An exotic atom with two τ⁻, one p̄ and one π⁻ around a charge 4

Two τ⁻, one p̄ and one π⁻, with masses rounded to 13, 6.7 and 1, move in the continuum around a fixed point charge, with Coulomb forces alone: H = Σ (pᵢ²/(2mᵢ) − 4/rᵢ) + Σ 1/rᵢⱼ. The τ⁻ are spin-½ fermions. Bound the lowest energy E.

Final and intermediate bounds are rounded outwards (lower ones down, upper ones up). Gaps come from the printed bounds.

1. No repulsion. The 1s orbitals have exponents 52, 26.8 and 4 and energies −104, −53.6 and −8, so E ≥ −2·104 − 53.6 − 8 = −269.6.

2. Pair projections. By Cauchy–Schwarz, 1/rᵢⱼ is at least 1/⟨rᵢⱼ⟩ times the projector on both being in 1s. For 1s exponents a and b, ⟨r⟩ = 3/(2a) + 3/(2b) − (3a² + 7ab + 3b²)/(2(a + b)³). With lengths in units of 1/4:
τ⁻τ⁻: ⟨r⟩ = 35/(16·13) ≤ 0.1683, and 4/0.1683 ≥ 23.767
τ⁻p̄: ⟨r⟩ = 3/26 + 3/13.4 − (3·13² + 7·13·6.7 + 3·6.7²)/(2·19.7³) ≤ 0.2575, and 4/0.2575 ≥ 15.533
τ⁻π⁻: ⟨r⟩ = 3/26 + 3/2 − (3·13² + 7·13 + 3·1²)/(2·14³) ≤ 1.506, and 4/1.506 ≥ 2.656
p̄π⁻: ⟨r⟩ = 3/13.4 + 3/2 − (3·6.7² + 7·6.7 + 3·1²)/(2·7.7³) ≤ 1.522, and 4/1.522 ≥ 2.628
Leaving 1s costs at least 78 for τ⁻, 40.2 for p̄ and 6 for π⁻. The projectors commute, so it's enough to list the extra energy by how many of each species stay in 1s:
(2, 1, 1): 23.767 + 2·15.533 + 2·2.656 + 2.628 = 62.773
(2, 1, 0): 6 + 23.767 + 2·15.533 = 60.833
(2, 0, 1): 40.2 + 23.767 + 2·2.656 = 69.279
(2, 0, 0): 40.2 + 6 + 23.767 = 69.967
(1, 1, 1): 78 + 15.533 + 2.656 + 2.628 = 98.817
In all other cases the excitations alone cost more than the first row. The least is at (2, 1, 0), so E ≥ −269.6 + 60.833 ≥ −208.77.

3. A trial state. The orbital e^(−ar) has ⟨p²⟩ = a² and ⟨1/r⟩ = a, and repels e^(−br) by ab(a² + 3ab + b²)/(a + b)³. Use e^(−47r) for τ⁻, e^(−17r) for p̄ and e^(−r) for π⁻, with opposite spins for the two τ⁻.
τ⁻: 47²/26 − 4·47 ≤ −103.03
p̄: 17²/13.4 − 4·17 ≤ −46.43
π⁻: 1²/2 − 4 = −3.5
τ⁻τ⁻: ⟨1/r⟩ = 5·47/8 = 29.375
τ⁻p̄: ⟨1/r⟩ = 47·17·(47² + 3·47·17 + 17²)/64³ ≤ 14.920
τ⁻π⁻: ⟨1/r⟩ = 47·(47² + 3·47 + 1²)/48³ ≤ 1.000
p̄π⁻: ⟨1/r⟩ = 17·(17² + 3·17 + 1²)/18³ ≤ 0.994
E ≤ −2·103.03 − 46.43 − 3.5 + 29.375 + 2·14.920 + 2 + 0.994 ≤ −193.78.

Result: −208.77 ≤ E ≤ −193.78. The gap is 19.8% of the trial energy's rise above step 1, 75.82. The trial orbitals correspond to charges of about 3.62 for τ⁻, 2.54 for p̄ and 1.00 for π⁻. Step 2 is limited by the escape of one π⁻ from 1s, which saves 1.94 against (2, 1, 1).

Second case. Two τ⁻, one p̄ and one π⁻, with masses rounded to 13, 6.7 and 1, move in the continuum around a fixed point charge, with Coulomb forces alone: H = Σ (pᵢ²/(2mᵢ) − 5/rᵢ) + Σ 1/rᵢⱼ.

1. No repulsion. The 1s orbitals have exponents 65, 67/2 and 5 and energies −325/2, −335/4 and −25/2, so E ≥ −2·(325/2) − 335/4 − 25/2 = −1685/4 ≥ −421.3.

2. Pair projections. With lengths in units of 1/5:
τ⁻τ⁻: ⟨r⟩ = 35/(16·13) ≤ 0.1683, and 5/0.1683 ≥ 29.70
τ⁻p̄: ⟨r⟩ = 3/26 + 3/13.4 − (3·13² + 7·13·6.7 + 3·6.7²)/(2·19.7³) ≤ 0.2575, and 5/0.2575 ≥ 19.41
τ⁻π⁻: ⟨r⟩ = 3/26 + 3/2 − (3·13² + 7·13 + 3·1²)/(2·14³) ≤ 1.506, and 5/1.506 ≥ 3.32
p̄π⁻: ⟨r⟩ = 3/13.4 + 3/2 − (3·6.7² + 7·6.7 + 3·1²)/(2·7.7³) ≤ 1.522, and 5/1.522 ≥ 3.28
Leaving 1s costs at least 121.8 for τ⁻, 62.8 for p̄ and 9.3 for π⁻.
(2, 1, 1): 29.70 + 2·19.41 + 2·3.32 + 3.28 = 78.44
(2, 1, 0): 9.3 + 29.70 + 2·19.41 = 77.82
(2, 0, 1): 62.8 + 29.70 + 2·3.32 = 99.14
(2, 0, 0): 62.8 + 9.3 + 29.70 = 101.8
(1, 1, 1): 121.8 + 19.41 + 3.32 + 3.28 = 147.81
In all other cases the excitations alone cost more than the first row. The least is at (2, 1, 0), so E ≥ −1685/4 + 77.82 ≥ −343.5.

3. A trial state. Use e^(−60r) for τ⁻, e^(−25r) for p̄ and e^(−2r) for π⁻, with opposite spins for the two τ⁻.
τ⁻: 60²/26 − 5·60 ≤ −161.5
p̄: 25²/13.4 − 5·25 ≤ −78.3
π⁻: 2²/2 − 5·2 = −8
τ⁻τ⁻: ⟨1/r⟩ = 5·60/8 = 37.5
τ⁻p̄: ⟨1/r⟩ = 60·25·(60² + 3·60·25 + 25²)/85³ ≤ 21.32
τ⁻π⁻: ⟨1/r⟩ = 60·2·(60² + 3·60·2 + 2²)/62³ ≤ 2.00
p̄π⁻: ⟨1/r⟩ = 25·2·(25² + 3·25·2 + 2²)/27³ ≤ 1.98
E ≤ −2·161.5 − 78.3 − 8 + 37.5 + 2·21.32 + 2·2.00 + 1.98 ≤ −323.1.

Result: −343.5 ≤ E ≤ −323.1. The gap is 20.8% of the trial energy's rise above step 1, 98.2. The trial orbitals correspond to charges of about 4.62 for τ⁻, 3.73 for p̄ and 2.00 for π⁻. Step 2 is limited by the escape of one π⁻ from 1s, which saves 0.62 against (2, 1, 1).

Third case. Two τ⁻, one p̄ and one π⁻, with masses rounded to 13, 6.7 and 1, move in the continuum around a fixed point charge, with Coulomb forces alone: H = Σ (pᵢ²/(2mᵢ) − 10/rᵢ) + Σ 1/rᵢⱼ.

1. No repulsion. The 1s orbitals have exponents 130, 67 and 10 and energies −650, −335 and −50, so E ≥ −2·650 − 335 − 50 = −1685.

2. Pair projections. With lengths in units of 1/10:
τ⁻τ⁻: ⟨r⟩ = 35/(16·13) ≤ 0.1683, and 10/0.1683 ≥ 59.41
τ⁻p̄: ⟨r⟩ = 3/26 + 3/13.4 − (3·13² + 7·13·6.7 + 3·6.7²)/(2·19.7³) ≤ 0.2575, and 10/0.2575 ≥ 38.83
τ⁻π⁻: ⟨r⟩ = 3/26 + 3/2 − (3·13² + 7·13 + 3·1²)/(2·14³) ≤ 1.506, and 10/1.506 ≥ 6.64
p̄π⁻: ⟨r⟩ = 3/13.4 + 3/2 − (3·6.7² + 7·6.7 + 3·1²)/(2·7.7³) ≤ 1.522, and 10/1.522 ≥ 6.57
Leaving 1s costs at least 487.5 for τ⁻, 251.2 for p̄ and 37.5 for π⁻.
(2, 1, 1): 59.41 + 2·38.83 + 2·6.64 + 6.57 = 156.92
(2, 1, 0): 37.5 + 59.41 + 2·38.83 = 174.57
(2, 0, 1): 251.2 + 59.41 + 2·6.64 = 323.89
(1, 1, 1): 487.5 + 38.83 + 6.64 + 6.57 = 539.54
In all other cases the excitations alone cost more than the first row. The least is at (2, 1, 1), so E ≥ −1685 + 156.92 ≥ −1528.1.

3. A trial state. Use e^(−125r) for τ⁻, e^(−60r) for p̄ and e^(−7r) for π⁻, with opposite spins for the two τ⁻.
τ⁻: 125²/26 − 10·125 ≤ −649.0
p̄: 60²/13.4 − 10·60 ≤ −331.3
π⁻: 7²/2 − 10·7 = −45.5
τ⁻τ⁻: ⟨1/r⟩ = 5·125/8 ≤ 78.13
τ⁻p̄: ⟨1/r⟩ = 125·60·(125² + 3·125·60 + 60²)/185³ ≤ 49.43
τ⁻π⁻: ⟨1/r⟩ = 125·7·(125² + 3·125·7 + 7²)/132³ ≤ 6.97
p̄π⁻: ⟨1/r⟩ = 60·7·(60² + 3·60·7 + 7²)/67³ ≤ 6.86
E ≤ −2·649.0 − 331.3 − 45.5 + 78.13 + 2·49.43 + 2·6.97 + 6.86 ≤ −1477.0.

Result: −1528.1 ≤ E ≤ −1477.0. The gap is 24.6% of the trial energy's rise above step 1, 208. The trial orbitals correspond to charges of about 9.62 for τ⁻, 8.96 for p̄ and 7.00 for π⁻.